Onsager's bound for 19 line charges in an anisotropic harmonic trap

19 classical line charges (or point vortices) move in a plane: 15 of kind A (charge q = 1) and 4 of kind B (charge q = 8). A pair at distance r has the energy −qq′ ln r, and the trap gives each particle q(2x² + 3y²)/2. Enclose the lowest energy E₀.

Bounds are rounded outwards (lower ones down, upper ones up). Gaps come from the printed bounds.

Onsager's idea is to smear each charge over a disc of radius a. By Newton's theorem that can only lower the repulsions, and it adds the self-energy q²(1/8 − ½ ln a). The result is a charged fluid, whose energy is convex in its density, so it can't lie below the fluid's equilibrium.

The fluid. A uniform ellipse with charge Q = 47 and semi-axes X, Y has the inner field 2Q(x/X, y/Y)/(X + Y). To cancel the trap it needs X(X + Y) = 47 and Y(X + Y) = 94/3. So (X + Y)² = 235/3, X = 5.3104 and Y = 3.5402. Its energy is Q²[3/8 − ½ ln((X + Y)/2)] = 2209[3/8 − ¼ ln(235/12)] = −814.3914.

Smearing also raises a particle's trap energy by (5/8)qa². The two costs are least at a² = (2/5)q, when the disc has the fluid's density, and then total q²(3/8 − ½ ln a). The table uses the unrounded a.
kind | a | cost each | cost in all
A | 0.6325 | 0.604073 | 9.0611
B | 1.7889 | 5.389587 | 21.5583
Subtracting 30.6194 gives E₀ ≥ −845.011.

The best of 300 numerical descents gives −845.011 ≤ E₀ ≤ −844.593. Smearing adds 27.10 to each of its second moments Σqx², which the table compares with the fluid's.
axis | fluid's edge | farthest particle | fluid's moment | crystal's | smeared crystal's
x | 5.31 | 4.87 | 331.4 | 303.1 | 330.2
y | 3.54 | 3.03 | 147.3 | 120.9 | 148.0

Overlapping discs account for 8.8% of the gap (uncertified, from unrounded values): 9 AA pairs within 1.26, the closest at 1.05 (1.9%); 18 AB pairs within 2.42, the closest at 2.16 (5.9%) and 3 BB pairs within 3.58, the closest at 3.37 (1.0%). The rest is the smeared crystal's energy above the fluid's. Relative to Σq² = 271, the gap is 0.15%. Other shapes, each at its best size, do no better:
smearing | lower bound | gap
hollow rings | −858.1 | 5.0%
Gaussian clouds | −850.25 | 2.1%
discs of one radius, 1.519 | −859.4 | 5.5%